Effective mass along ∇y from the ground state's density, in an orthorhombic lattice with space group Pmna

In the infinite continuum, H = −∇² + (∇²√ρ)/√ρ has ground state √ρ, where

ρ = 1 + 0.4 C₁ + 0.3 C₂ + 0.35 C₃
C₁ = cos x cos z
C₂ = cos y
C₃ = sin y sin z

The coordinates are the phases of the reciprocal basis vectors, in which ∇² = ∂x² + 1.5∂y² + 0.5∂z². For small k along ∇y the lowest band is φ|k|². Bound φ = m/m*, which is also a mean-field condensate's superfluid fraction at this density.

Bounds are rounded outwards (lower ones down, upper ones up). Percentages come from the printed numbers.

For periodic u, the state √ρ exp(iκ(y + u)) has energy κ²J, where J = ⟨ρ|∇(y + u)|²⟩ is a mean over the cell. The best u is exact to order κ², so φ = min J/1.5. Subdividing the cell proves 0.29 ≤ ρ ≤ 1.71, so φ ≥ 0.29. By Cauchy–Schwarz, any conserved current also gives a lower bound. A uniform one gives φ ≥ 1/⟨1/ρ⟩ ≥ 0.86, and straight streamlines (Leggett) the mean of each line's harmonic mean, φ ≥ 0.91. At fixed y, ρ averages to 1 + 0.3 cos y, so the best u(y) gives the harmonic mean of that, φ ≤ 0.954.

Any u has a residual r = ∇·ρ∇(y + u), and correcting it would lower J by exactly ⟨r (−∇·ρ∇)⁻¹ r⟩. Replacing ρ there by its extremes puts the minimum between J − R/0.29 and J − R/1.71, where R = ⟨r (−∇²)⁻¹ r⟩. These eight waves are needed, with −∇²f = tf:

wave | t | mean square
f₁ = sin y | 1.5 | 1/2
f₂ = cos y sin z | 2 | 1/4
f₃ = sin z | 0.5 | 1/2
f₄ = cos x sin y cos z | 3 | 1/8
f₅ = cos x cos y sin 2z | 4.5 | 1/8
f₆ = sin 2y | 6 | 1/2
f₇ = cos 2y sin z | 6.5 | 1/4
f₈ = sin 2y cos 2z | 8 | 1/4

∇y·∇C₁ = 0, ∇y·∇C₂ = −1.5 f₁ and ∇y·∇C₃ = 1.5 f₂. So u = 0 has r = −0.45 f₁ + 0.525 f₂ and R = 0.45²×(1/2)/1.5 + 0.525²×(1/4)/2 ≈ 0.1020, giving 0.765 ≤ φ ≤ 0.961, which gains nothing from below. Next vary u in f₁ and f₂.

−∇·(C₁∇f₁) = (3/2) f₄
−∇·(C₂∇f₁) = (3/2) f₆
−∇·(C₃∇f₁) = −(3/2) f₇
−∇·(C₁∇f₂) = (5/4) f₅
−∇·(C₂∇f₂) = (1/4) f₃ + (7/4) f₇
−∇·(C₃∇f₂) = (3/4) f₆ − f₈

With coefficients c₁ and c₂, J = 1.5 + 0.45 c₁ − 0.2625 c₂ + 0.75 c₁² + 0.5 c₂². Near its minimum, u = −0.3 f₁ + 0.26 f₂ has J ≈ 1.3981 and
r = 0.005 f₂ − 0.0195 f₃ + 0.18 f₄ − 0.13 f₅ + 0.06675 f₆ − 0.294 f₇ + 0.091 f₈.
Then R ≈ 0.00616 (its largest parts being 54% from f₇, 22% from f₄ and 7.6% from f₅), so 0.917 ≤ φ ≤ 0.930. The best u has the symmetry of ∇y·∇ρ, and all such waves up to a cutoff give:

symmetrized waves in u | J/1.5 ≤ | φ ≥ | φ ≤ | width/(1 − φ) | time
3 with t ≤ 2 | 0.932 | 0.918 | 0.930 | 16% | 0.6 ms
9 with t ≤ 4.5 | 0.9305 | 0.9207 | 0.9289 | 11% | 0.4 ms
21 with t ≤ 9 | 0.92736 | 0.92674 | 0.92726 | 0.71% | 0.4 ms
48 with t ≤ 16.5 | 0.927164 | 0.927084 | 0.927151 | 0.092% | 0.8 ms
109 with t ≤ 28.5 | 0.9271372 | 0.9271296 | 0.9271360 | 0.0088% | 6 ms
248 with t ≤ 51 | 0.92713425 | 0.92713406 | 0.92713422 | 0.00022% | 8 ms

So 1.07859248 ≤ m*/m ≤ 1.07859267. Second order in ρ − 1 gives 1 − 0.1020/1.5, which is provably too high, by about 6.7% of 1 − φ. Along ∇x, φ lies in [0.9715, 0.9716], so that direction is lighter. Along ∇z, φ lies in [0.9776, 0.9777], so that direction is lighter.

Changing the modulation gives:

ρ | second order | certified φ
1 + 0.2 C₁ + 0.15 C₂ + 0.175 C₃ | 0.9830 | [0.9827, 0.9828]
1 + 0.3 C₂ + 0.35 C₃ | 0.9320 | [0.9288, 0.9289]
1 + 0.4 C₁ + 0.35 C₃ | 0.9770 | [0.9762, 0.9763]
1 + 0.4 C₁ + 0.3 C₂ | 0.9550 | [0.9527, 0.9528]